Two-sided bounds for a Dirac particle in the cut-off Coulomb potential

In the continuum in three dimensions (ħ = c = 1, unit mass), the radial Dirac equations are G′ + κG/r = (1 + E − V)F and F′ − κF/r = (1 − E + V)G, with V = −1.2/(r + 1). Bound the lowest level above −1 for κ = −1 (1s1/2), κ = −2 (2p3/2) and κ = 1 (2p1/2). Errors are relative to the binding energy 1 − E.

Bounds are rounded outwards (lower ones down, upper ones up); bounds on L may have an extra margin. Errors come from the printed numbers.

Eliminating F shows that Q = ∫[(G′ + κG/r)²/(1 + E − V) + (1 − E + V)G²] dr vanishes on an eigenfunction. Its denominator is positive for E > −1, as V ≤ 0. Completing the square with any guess y(r) for −F/G gives Q ≥ ∫(1 + y²)(L − E)G² dr, where L = V + (1 − y² + y′ − 2κy/r)/(1 + y²). So E ≥ inf L. Since Q falls as E rises, any G with Q < 0 at a trial energy under 1 puts a level below it (Talman's minimax). Averages are taken in G². From a simple start, and with coefficients from convex optimization, each step adds the term that does best and can be rounded and proved in interval arithmetic, with near ties going to the shorter formula. A few of the others, picked by rank, are compared with it, using unrounded and uncertified optima. The tables give L at a few radii, the lower bound's error, and the time to round and prove it. Errors are measured from the middle of a validated node count's interval.

Take κ = −1 (1s1/2).
1. With y = 0.26, L = V + (0.9324 + 0.52/r)/1.0676 ≥ 0.715, tightest at r ≈ 1.8.
2. Adding 1/(1 + r) removes 91% of the error. That gain would be 98% as large with r/√(4 + r²) and 58% with r e^(−r). With y = 0.35 − 0.35/(1 + r), y′ + 2y/r = 0.7/r − 0.35(2 + r)/(r(1 + r)²) and L ≥ 0.7545, tightest at r ≈ 2.3.
3. Adding r/(2 + r) removes 99.8% of the error. That gain would be 90% as large with e^(−2r) and 59% with r/(4 + r²). With y = 0.26236 − 0.261717/(1 + r) + 0.108288r/(2 + r), y′ + 2y/r = 0.52472/r − 0.261717(2 + r)/(r(1 + r)²) + 0.216576(3 + r)/(2 + r)² and L ≥ 0.7584267, tightest at r ≈ 0.56, 2.5 and 63.
A node count gives 0.75843492 < E < 0.75843493.
step | L(0.5) | L(1.4) | L(2.6) | L(4.3) | L(7) | error | time
1 | 1.048 | 0.721 | 0.727 | 0.760 | 0.793 | 18% | 10 ms
2 | 0.7870 | 0.7583 | 0.7547 | 0.7581 | 0.7635 | 1.6% | 50 ms
3 | 0.7584308 | 0.7584361 | 0.7584272 | 0.7584312 | 0.7584328 | 0.0034% | 0.3 s
G = r e^(−0.51r) has ⟨V⟩ ≈ −0.362404 and ⟨0.51²/(1.7608 − V)⟩ ≈ 0.123121, whose sum is below −0.2392, so E ≤ 0.7608 (0.98%). G = r e^(−0.57√(r² + 1)) has ⟨V⟩ ≈ −0.3667176 and ⟨(0.57r/√(1 + r²))²/(1.75854 − V)⟩ ≈ 0.1252540, whose sum is below −0.24146, so E ≤ 0.75854 (0.043%). The Schrödinger equation gives about 0.76277, rest mass included, which these bounds exclude even without the node count.

Take κ = −2 (2p3/2). As V ≥ −1.2/r, E ≥ √(1 − (1.2/2)²) ≥ 0.800 (73%).
1. With y = 0.21, L = V + (0.9559 + 0.84/r)/1.0441 ≥ 0.8761, tightest at r ≈ 4.5.
2. Adding r/√(25 + r²) removes 89% of the error. That gain would be 97% as large with 1/(2 + r). With y = 0.13 + 0.102r/√(25 + r²), y′ + 4y/r = 0.52/r + 0.102(125 + 4r²)/(25 + r²)^(3/2) and L ≥ 0.88342, tightest at r ≈ 3.1 and 7.8.
3. Adding r/(0.25 + r²) removes 77% of the error. That gain would be 93% as large with r e^(−2r). With y = 0.178 + 0.0562r/√(25 + r²) − 0.0913r/(0.25 + r²), y′ + 4y/r = 0.712/r + 0.0562(125 + 4r²)/(25 + r²)^(3/2) − 0.3652(5 + 12r²)/(1 + 4r²)² and L ≥ 0.88409, tightest at r ≈ 2.5 and 6.3.
A node count gives 0.88429071 < E < 0.88429072.
step | L(2) | L(3.4) | L(5.6) | L(8.5) | L(10) | error | time
1 | 0.9178 | 0.8794 | 0.8774 | 0.8839 | 0.8869 | 7.1% | 10 ms
2 | 0.88762 | 0.88354 | 0.88369 | 0.88345 | 0.88369 | 0.75% | 80 ms
3 | 0.88424 | 0.88421 | 0.88412 | 0.88434 | 0.88472 | 0.17% | 0.1 s
G = r² e^(−0.42r) has ⟨V⟩ ≈ −0.2001848 and ⟨0.42²/(1.88456 − V)⟩ ≈ 0.0847416, whose sum is below −0.11544, so E ≤ 0.88456 (0.23%). G = r^2.21 e^(−0.459r) has ⟨V⟩ ≈ −0.199208377 and ⟨(0.21/r − 0.459)²/(1.884296 − V)⟩ ≈ 0.083503664, whose sum is below −0.115704, so E ≤ 0.884296 (0.0046%).

Take κ = 1 (2p1/2).
1. With y = −0.98/r + 0.13, y′ − 2y/r = 2.94/r² − 0.26/r and L ≥ 0.85, tightest at r ≈ 3.8.
2. Adding r/(0.5 + r) removes 95% of the error. That gain would be 99.8% as large with 1/(2 + r). With y = −0.4/r − 2.27 + 2.5095r/(0.5 + r), y′ − 2y/r = 1.2/r² + 4.54/r − 5.019(1 + 4r)/(1 + 2r)² and L ≥ 0.8751, tightest at r ≈ 1.4 and 5.2.
3. Adding 1/(2 + r) removes 97% of the error. That gain would be 88% as large with e^(−0.2r). With y = −0.924/r − 0.137 + 0.39362r/(0.5 + r) − 0.7418/(2 + r), y′ − 2y/r = 2.772/r² + 0.274/r − 0.78724(1 + 4r)/(1 + 2r)² + 0.7418(4 + 3r)/(r(2 + r)²) and L ≥ 0.876421, tightest at r ≈ 4.5.
A node count gives 0.87646300 < E < 0.87646301.
step | L(1) | L(2.9) | L(5) | L(7.8) | L(10) | error | time
1 | 1.117 | 0.859 | 0.857 | 0.879 | 0.892 | 21% | 40 ms
2 | 0.8833 | 0.8766 | 0.8752 | 0.8762 | 0.8776 | 1.1% | 0.1 s
3 | 0.876634 | 0.876453 | 0.876423 | 0.876445 | 0.876457 | 0.034% | 0.4 s
G = r² e^(−0.45r) has ⟨V⟩ ≈ −0.21153918 and ⟨(3/r − 0.45)²/(1.87652 − V)⟩ ≈ 0.08805841, whose sum is below −0.12348, so E ≤ 0.87652 (0.046%). G = r^2.06 e^(−0.467r) has ⟨V⟩ ≈ −0.213079856 and ⟨(3.06/r − 0.467)²/(1.876469 − V)⟩ ≈ 0.089548302, whose sum is below −0.123531, so E ≤ 0.876469 (0.0049%).

Without the node counts, the best bounds above put E(−2) − E(−1) between 0.12555 and 0.12587, and E(1) − E(−2) between −0.00788 and −0.00762, which fixes the sign of this spin–orbit splitting.